Casimir bounds for spins 1 on a heptagonal antiprism

All 14 sites have spin s = 1. H = Σ J Sᵢ·Sⱼ over 28 bonds:
J = 1 on the path 1–2–…–14, 1–7, 1–8, 1–9, 2–9, 2–10, 3–10, 3–11, 4–11, 4–12, 5–12, 5–13, 6–13, 6–14, 7–14, 8–14
Bound E₀, the lowest of its 4,782,969 energies, by splitting H into solvable pieces.

Bounds are rounded outwards (lower ones down, upper ones up). Gaps, the slack and its shares come from the printed numbers.

If H is a sum of pieces, E₀ is at least the sum of their lowest eigenvalues. S(A) sums the spins on the sites A, so S(A)² = Σ s(s+1) + 2Σ Sᵢ·Sⱼ. Two such spins of sizes a and b, coupled to c (written a ⊗ b → c), have S(A)·S(B) = [c(c+1) − a(a+1) − b(b+1)]/2. Images are under the 28 symmetries generated by (1 2)(3 7)(4 6)(8 10)(11 14)(12 13), (1 7 6 5 4 3 2)(8 14 13 12 11 10 9) and (1 8 7 14 6 13 5 12 4 11 3 10 2 9).

Minimizing each bond, E₀ ≥ −28×1×(1 + 1) = −56. That would need S₁·S(2,7,8,9) = −4×2 = −8, below its minimum −5.

A star is a site with some of its neighbours. A linear program shares the couplings among stars:
  0.5 S₁·S(2,7,8,9) ≥ −0.5×1×(4 + 1) = −2.5 [14 images]
Pairs in several pieces get their full J: 2×0.5 = 1 on 1–2, 1–8 (and pairs equivalent by symmetry). So E₀ ≥ −14×2.5 = −35. No weights do better: ⟨Sᵢ·Sⱼ⟩ = −1.5 on 1–2; −1 on 1–8 (and images) obeys all such inequalities at this energy. But it makes S(1,2,9)² = 6 + 2×(−1.5 − 2×1) = −1, below its minimum 0.

Adding triangles:
  0.25 S₁·S(2,7) ≥ −0.25×1×(2 + 1) = −0.75 [14 images]
  0.25 S(1,2,9)² ≥ 0 [14 images]
Pairs in several pieces get their full J: 0.5 + 2×0.25 = 1 on 1–2; 2×0.5 = 1 on 1–8 (and pairs equivalent by symmetry). Subtract the squares' s(s+1) terms, 10.5×2 = 21. So E₀ ≥ −14×0.75 − 21 = −31.5. Bicliques such as S(1,8)·S(7,9) gain nothing.

S(A)², S(B)² and S(A)·S(B) commute, so mixed pieces are solvable too, bonded or not:
  −0.032 S₁·S(3,8,9,10,14) + 0.006 S(3,8,9,10,14)² is least at 1 ⊗ 2 → 3: −0.032×2 + 0.006×6 = −0.028 [28 images]
  −0.012 S(1,12)·S(3,4,9,10) − 0.012 S(1,12)² + 0.006 S(3,4,9,10)² is least at 2 ⊗ 2 → 4: −0.012×4 − 0.012×6 + 0.006×6 = −0.084 [14 images]
  0.388 S₁·S(2,7,8,9) + 0.064 S(2,7,8,9)² is least at 1 ⊗ 3 → 2: 0.388×(−4) + 0.064×12 = −0.784 [14 images]
  −0.018 S(1,8)·S(2,3,10) + 0.003 S(1,8)² + 0.009 S(2,3,10)² is least at 2 ⊗ 2 → 4: −0.018×4 + 0.003×6 + 0.009×6 = 0 [28 images]
  −0.016 S₁·S₃ ≥ −0.016×1×1 = −0.016 [14 images]
  −0.08 S₁·S₁₀ ≥ −0.08×1×1 = −0.08 [14 images]
Pairs in several pieces get their full J: 2×0.388 + 0.128 + 2×0.018 + 8×0.012 − 2×0.018 = 1 on 1–2; 0.128 + 4×0.012 − 2×0.012 − 0.016 − 4×0.018 − 2×0.032 = 0 on 1–3; 2×0.012 − 2×0.012 = 0 on 1–4; 2×0.388 + 2×0.128 + 4×0.018 + 3×0.012 + 2×0.006 − 2×0.012 − 4×0.032 = 1 on 1–8; 2×0.128 + 4×0.012 − 2×0.012 − 4×0.018 − 4×0.032 − 0.08 = 0 on 1–10; 3×0.012 − 2×0.018 = 0 on 1–11; 4×0.012 − 2×0.024 = 0 on 1–12 (and pairs equivalent by symmetry). Subtract the squares' s(s+1) terms, 5.348×2 = 10.696. So E₀ ≥ −28×0.028 − 14×0.084 − 14×0.784 − 14×0.016 − 14×0.08 − 10.696 = −24.976.

Any state's mean energy bounds E₀ from above. A collinear state with 2, 4, 6, 8, 10, 12 down frustrates 1–7, 1–9, 2–10, 3–11, 4–12, 5–13, 7–14, 13–14 and gives −20×1 + 8×1 = −12. In a coupled state Sᵢ acts as gᵢS(A) (projection theorem), with g = 1 at first. Joining A to B adds the energy K times the product S(A)·S(B), where K = Σ J gᵢgⱼ over the bonds between them:
  Align S(1,14) to 2: g = 1/2.
  Align S(3,9) to 2: g = 1/2.
  Align S(4,10) to 2: g = 1/2.
  Align S(5,11) to 2: g = 1/2.
  Align S(6,12) to 2: g = 1/2.
  Align S(7,13) to 2: g = 1/2.
  S(1,14) with S₈, 2 ⊗ 1 → 1: product (2 − 6 − 2)/2 = −3, K = 2×1×(1/2) = 1, energy −3; g scales by (6 − 3)/2 = 3/2 and −1/2.
  S(1,8,14) with S(7,13), 1 ⊗ 2 → 1: product (2 − 2 − 6)/2 = −3, K = 3×1×(1/2)×(3/4) + 1×(−1/2)×(1/2) = 0.875, energy −2.625; g scales by (2 − 3)/2 = −1/2 and 3/2.
  S(1,7,8,13,14) with S(6,12), 1 ⊗ 2 → 1: product (2 − 2 − 6)/2 = −3, K = 3×1×(1/2)×(3/4) + 1×(−3/8)×(1/2) = 0.9375, energy −2.8125; g scales by (2 − 3)/2 = −1/2 and 3/2.
  S₂ with S(3,9), 1 ⊗ 2 → 1: product (2 − 2 − 6)/2 = −3, K = 2×1×(1/2) = 1, energy −3; g scales by (2 − 3)/2 = −1/2 and 3/2.
  S(2,3,9) with S(4,10), 1 ⊗ 2 → 1: product (2 − 2 − 6)/2 = −3, K = 1×(−1/2)×(1/2) + 3×1×(1/2)×(3/4) = 0.875, energy −2.625; g scales by (2 − 3)/2 = −1/2 and 3/2.
  S(1,6,7,8,12,13,14) with S(2,3,4,9,10), 1 ⊗ 1 → 2: product (6 − 2 − 2)/2 = 1, K = 1×(3/16)×(1/4) + 1×(−3/8)×(3/16) + 1×(−3/8)×(−1/8) + 1×(3/4)×(3/4) = 75/128, energy 75/128; g scales by 1/2 and 1/2.
  S(1,2,3,4,6…10,12,13,14) with S(5,11), 2 ⊗ 2 → 0: product (0 − 6 − 6)/2 = −6, K = 2×1×(−3/16)×(1/2) + 6×1×(3/8)×(1/2) = 0.9375, energy −5.625.
So E₀ ≤ −2×3 − 2×2.625 − 2.8125 + 75/128 − 5.625 = −2445/128, with S = 0.

method | certified E₀ | relative gap to −21.620
28 bonds | ≥ −56.000 | 159%
+ 154 stars | ≥ −35.000 | 62%
+ 14 triangles | ≥ −31.500 | 46%
+ 14 bicliques | ≥ −31.500 | 46%
112 pieces as above | ≥ −24.976 | 16%
best mixed pieces found on pairs, ≤ 6 connected sites, stars or bicliques (<0.1 s) | ≥ −24.920 | 15%
SDP, ⟨O†O⟩ ≥ 0 for O linear in the spins (7 moments, <0.1 s) | ≥ −31.458 | 46%
SDP, O quadratic (194 moments, 0.2 s) | ≥ −22.430 | 3.7%
collinear | ≤ −12.000 | 44%
coupled | ≤ −19.101 | 12%
matrix-product state (80 multiplets kept, S = 0, 2 s) | ≤ −21.620 | 0

Uncertified ⟨Sᵢ·Sⱼ⟩, averaged over images, in the matrix-product state (coupled state in brackets): −1.226 (−1.011) on 1–2, −0.318 (−0.353) on 1–8. The last split's slack, −21.62 + 24.976 = 3.356, divides among its pieces by how far their means in that state (from unrounded correlations) exceed their minima:
piece | mean | minimum | share with images
0.388 S₁·S(2,7,8,9) + 0.064 S(2,7,8,9)² | −0.721 | −0.784 | 26%
−0.018 S(1,8)·S(2,3,10) + 0.003 S(1,8)² + 0.009 S(2,3,10)² | 0.027 | 0 | 23%
−0.032 S₁·S(3,8,9,10,14) + 0.006 S(3,8,9,10,14)² | −0.002 | −0.028 | 22%
−0.08 S₁·S₁₀ | −0.044 | −0.08 | 15%
−0.012 S(1,12)·S(3,4,9,10) − 0.012 S(1,12)² + 0.006 S(3,4,9,10)² | −0.058 | −0.084 | 11%
−0.016 S₁·S₃ | −0.008 | −0.016 | 3%